Weighted cluster bounds for the Kondo–Heisenberg model on the distorted diamond chain at n = 1

Spin-½ electrons move on an infinite one-dimensional lattice with sites A, B and C in each cell. Each site i also has a localized spin ½, labelled i′. Each cell's bonds, with the far end's cell offset in brackets, are of two types:
  α (strong sides): A–B, C–A(1), with t = 1, J′ = 0.5
  β (weak sides): A–C, B–A(1), with t = 0.5, J′ = 0.12
Coordination numbers are 4 for A, and 2 for B and C.

  H = Σ_bonds [−t T_ij + J′ S_i′·S_j′] + Σ_sites J_K S_i·S_i′,

with T_ij = Σ_σ (c†_iσ c_jσ + h.c.) and S_i the spin at i. Here J_K = −2. There is n = 1 electron per site, and e is the ground-state energy per site. How well do clusters of 2 to 5 sites bound e from below?

Bounds are rounded outwards (lower ones down, upper ones up), and levels are rounded down unless marked “about”. Gaps and percentages come from the printed numbers.

Single bonds. Sharing each site's terms equally among its bonds writes H as a sum of two-site operators h.
  α, 2 per cell (1 = A, 2 = B): h = −T_12 + 0.5 S_1′·S_2′ − 0.5 S_1·S_1′ − S_2·S_2′. With N = 0 to 4 electrons the lowest levels are −0.375, −1.4219, −2.4397, −1.4219 and −0.375.
  β, 2 per cell (1 = A, 2 = C): h = −0.5 T_12 + 0.12 S_1′·S_2′ − 0.5 S_1·S_1′ − S_2·S_2′. The levels are −0.09, −0.6740, −1.2021, −0.6740 and −0.09.
The minima add, so e ≥ [2 × (−2.4397) + 2 × (−1.2021)]/3 ≥ −2.4279.

Upper bounds come from trial states. Uncorrelated sites, filled at random so as to minimize just the on-site terms, have energy −0.5. A Fermi sea among frozen local spins (a net spin of 0.33 per site) gives e ≤ −1.3329. Matrix-product states of bond dimension 16, 40 and 100 give e ≤ −1.3977, −1.4044 and −1.4047, the last with Sᶻ = 1 per cell. A gap is the distance from a lower bound to −1.4047, relative to the energy −0.5 + 1.4047 = 0.9047 gained over the uncorrelated sites.

Anderson's clusters. Averaging a ground state over the lattice's symmetries keeps its energy and gives equivalent terms equal means. The equivalent sites are B ~ C. So if a cluster operator h has the same total coefficient, for each type of term, as one cell of H, then 3e = ⟨h⟩, which is at least the lowest level λ of h over all sectors of particle number and Sᶻ. Particle–hole symmetry makes a chemical potential unnecessary. A cluster's means refer to the lowest state of h, or to a mixture if there are several. The table gives the lower bound on e when each total is shared equally, and when the shares are optimized. Sites are named by position, so B1 is site B of cell 1.
row | sites | shape | bonds | largest sector | equal weights | optimized | gap | seconds
(a) | A0 B0 C0 | path | 1α 1β | 56 | −1.9554 | −1.8907 | 54% | <0.1
(b) | A0 B0 A1 | path | 1α 1β | 56 | −1.9105 | −1.8758 | 52% | <0.1
(c) | A0 B0 C0 A1 | 4-ring | 2α 2β | 346 | −1.7349 | −1.7349 | 36% | <0.1
(d) | A0 B0 C0 A1 B1 | 4-ring, one dangling site | 3α 2β | 2252 | −1.5494 | −1.4928 | 9.7% | 4

Number the sites as listed, from 1. Row (a) has bonds α 12, β 13. Its optimized weights round to
  h = −2 T_12 − T_13 − 2 S_1·S_1′ − 4.06 S_2·S_2′ + 0.06 S_3·S_3′ + S_1′·S_2′ + 0.24 S_1′·S_3′.
With 0, 1, 2, … electrons the lowest levels are about −0.76, −3.27, −5.627, −5.672, −5.627, −3.27, −0.76. The proved minimum gives e ≥ −5.6721/3 = −1.8907.

Row (b) has bonds α 12, β 23. In its certificate, h is the sum over rows of the coefficient times the average of the operators.
operators | equal share | mean at equal shares (uncertified) | optimized coefficient, rounded
S_i·S_i′ on A, total −2:
  S_1·S_1′ | 1/2 | 0.10 | −2.04
  S_3·S_3′ | 1/2 | 0.21 | 0.04
The terms that leave no choice add −2 T_12 − T_23 − 4 S_2·S_2′ + S_1′·S_2′ + 0.24 S_2′·S_3′.
The levels are about −0.76, −3.34, −5.612, −5.628, −5.612, −3.34, −0.76. The proved minimum gives e ≥ −5.6278/3 ≥ −1.8760. A separate certificate, not shown, has less rounded coefficients, and its own minimum over all particle numbers gives −1.8758. Equal weights let ⟨S_3·S_3′⟩ exceed ⟨S_1·S_1′⟩ by 0.11, and the optimum brings both to about 0.12.

Reweighting (b) gains 0.0347, or 6.9% of its gap at equal weights.

The gap 0.4711 of (b) splits among the terms of H by the difference of their uncertified means:
term | coefficient per site | mean in the bound | in the best trial state | part of the gap
T_ij on α bonds | −2/3 | 1.699 | 1.250 | 0.299
T_ij on β bonds | −1/3 | 0.871 | 0.352 | 0.173
S_i·S_i′ on A | −2/3 | 0.116 | 0.104 | 0.008
S_i·S_i′ on B and C | −4/3 | 0.104 | 0.168 | −0.085
S_i′·S_j′ on α bonds | 1/3 | −0.681 | −0.439 | 0.081
S_i′·S_j′ on β bonds | 0.08 | −0.115 | −0.177 | −0.005

Result: −1.4928 ≤ e ≤ −1.4047, a gap of 9.7%. The lower bound comes from row (d), by a separate certificate that is not shown. The best mean-field energy found, −1.3329, is too high by 0.0718 to 0.1599.